Sum-rule bounds on the π polarizability of CH₂CHCHCHNH

C₄H₆N is the planar all-trans zigzag CH₂–CH–CH–CH–NH, numbered 1 to 5 in that order. Its chain bonds lie in the yz plane at ±30° to +y, with the even atoms towards +z, and all its angles are 120°, with the zigzag continued by the H on N5. It has C1–C2 = 1.38, C2–C3 = 1.42, C3–C4 = 1.43, C4–N5 = 1.29, C–H = 1.09 and N–H = 1.01 Å. Ĥ is the Coulomb Hamiltonian of 5 π electrons (32 more are frozen) in 5 orbitals: π₁² π₂² π₃¹ of Hartree–Fock (ROHF) in cc-pVDZ, and the 2 virtual π combinations closest to the STO-3G space. Its rounded integrals define a finite-basis problem, not the continuum one. Energies are in Eh, with totals counted from E(ROHF) = −209.351 Eh. The spin-averaged Fock levels are π₁ −0.471 (34% on C4), π₂ −0.393 (37% on C2), π₃ −0.117 (60% on C3), π₄ 0.257 (28% on C4) and π₅ 0.377. Percentages are uncertified weights of orbitals on atoms and, below, of vectors in excitations i → a of the ROHF determinant (only the largest are listed).

ψ is the lowest of 75 ²A″ states (in Cs). An excited state n, at ω above it, has strength s = |⟨n|Y|ψ⟩|², where Y sums the electrons' coordinates. Bound α_yy = 2Σs/ω, and likewise α_zz, in atomic units, from the sums m_k = Σsωᵏ, which are expectation values in ψ, and a sharp floor under ω. Bounds are rounded outwards. Widths are taken from the printed bounds; other table entries, intermediate steps and diagnostics use unrounded values.

Y takes ψ into 74 excited ²A″ states, as 44% π₂ → π₃, 37% π₃ → π₄ and 5.9% π₁ → π₄. The lowest (52% π₂ → π₃) has ω ≥ Δ = 0.130. Both ψ and Δ come from an untimed diagonalization, and are then verified. The sums are m₀ = 5.54196, m₁ = 1.86781, m₂ = 0.665341 and m₃ = 0.253998. Putting every ω at Δ gives Unsöld's α_yy ≤ 2m₀/Δ = 11.084/0.130 ≈ 85.3. The mean is a₁ = m₁/m₀ = 0.33703, so by convexity α_yy ≥ 11.084/0.33703 ≈ 32.8. With the variance b₁² = m₂/m₀ − a₁² ≈ 0.00647, the worst case is a 2×2 matrix with elements a₁, b₁ and a* that has one level at Δ. That needs a* = 0.130 + 0.00647/(0.33703 − 0.130) ≈ 0.161, so α_yy ≤ 11.084/(0.33703 − 0.00647/0.1612) ≈ 37.4. From m₃ the true element is a₂ ≈ 0.4934, and 11.084/(0.33703 − 0.00647/0.4934) ≈ 34.2 is a lower bound again. In general the sums through m_2k fix k Lanczos steps, and α_yy = 2m₀/(a₁ − b₁²/(a₂ − b₂²/…)). As the derivatives of 1/ω alternate in sign, this is too low when cut off after a_k (Gauss), and too high when closed by the a* that puts a pole at Δ (Radau):
k | a_k | b_k | a* | α_yy ≥ | ≤ | width/middle
1 | 0.3370 | 0.08041 | 0.1612 | 32.8 | 37.4 | 13%
2 | 0.4934 | 0.2861 | 0.3765 | 34.2 | 35.4 | 3.4%
3 | 0.5986 | 0.3657 | 0.7322 | 34.75 | 35.17 | 1.2%
4 | 0.8844 | 0.3588 | 0.9755 | 35.053 | 35.143 | 0.26%
5 | 1.146 | 0.3532 | 0.8624 | 35.126 | 35.141 | 0.043%
6 | 1.216 | 0.3901 | 0.5601 | 35.1355 | 35.1387 | 0.0091%

The 6 steps take 0.2 ms. At k = 2, Gauss puts the rounded strengths 4.703 at 0.303 and 0.839 at 0.527, and Radau 0.335 at 0.130, 5.073 at 0.340 and 0.134 at 0.737. The uncertified spectrum's main lines are 0.275 at 0.131 (52% π₂ → π₃), 4.76 at 0.329 (51% π₃ → π₄) and 0.125 at 0.552 (46% π₂ → π₅). Radau's pole at Δ gives 15% of its bound, and the real level 12% of α_yy. The upper side has 18% of the unrounded slack. The oscillator strengths sum to 2m₁ = 3.74, against 5 active electrons.

Z takes ψ into 74 excited ²A″ states, as 48% π₁ → π₅, 35% π₂ → π₄ and 5.5% π₂ → π₅. The lowest (52% π₂ → π₃) has ω ≥ Δ = 0.130. Here m₀ = 1.174, so α_zz ≤ 2.347/0.130 ≈ 18.1, and then:
k | a_k | b_k | a* | α_zz ≥ | ≤ | width/middle
1 | 0.5699 | 0.08670 | 0.1471 | 4.11 | 4.53 | 9.7%
2 | 0.6077 | 0.2313 | 0.2461 | 4.209 | 4.263 | 1.3%
3 | 0.7887 | 0.4637 | 0.5262 | 4.221 | 4.238 | 0.40%
4 | 0.8702 | 0.5242 | 0.9288 | 4.2276 | 4.2349 | 0.17%

By each table's last row, the difference α_yy − α_zz lies in [30.9006, 30.9111], and its sign is settled at k = 1. At a frequency ν < 0.130, 2/ω becomes 1/(ω − ν) + 1/(ω + ν). At k = 6, the ν² coefficient of α_yy lies in [519.5, 521.5], and α_yy(ν) in:
ν | k = 1 | k = 2 | k = 6
0.039 | [33.3, 38.8] | [34.7, 36.3] | [35.9675, 35.9745]
0.078 | [34.7, 44.9] | [36.4, 40.0] | [39.202, 39.246]
0.12 | [37.6, 104.9] | [40.1, 69.3] | [60.7, 63.5]

Changing C2–C3 from 1.42 Å, with new orbitals:
C2–C3 | Δ | m₀ | a₁ | b₁ | α_yy at k = 1 | at k = 6
1.20 Å | 0.152 | 5.077 | 0.3675 | 0.0802 | [27.6, 30.6] | [28.9149, 28.9205]
1.60 Å | 0.141 | 5.009 | 0.3581 | 0.0851 | [27.9, 31.7] | [29.7957, 29.7994]
1.70 Å | 0.149 | 4.729 | 0.3715 | 0.0851 | [25.4, 28.6] | [27.0370, 27.0396]

So α_yy is higher at 1.42 Å than at any other value shown.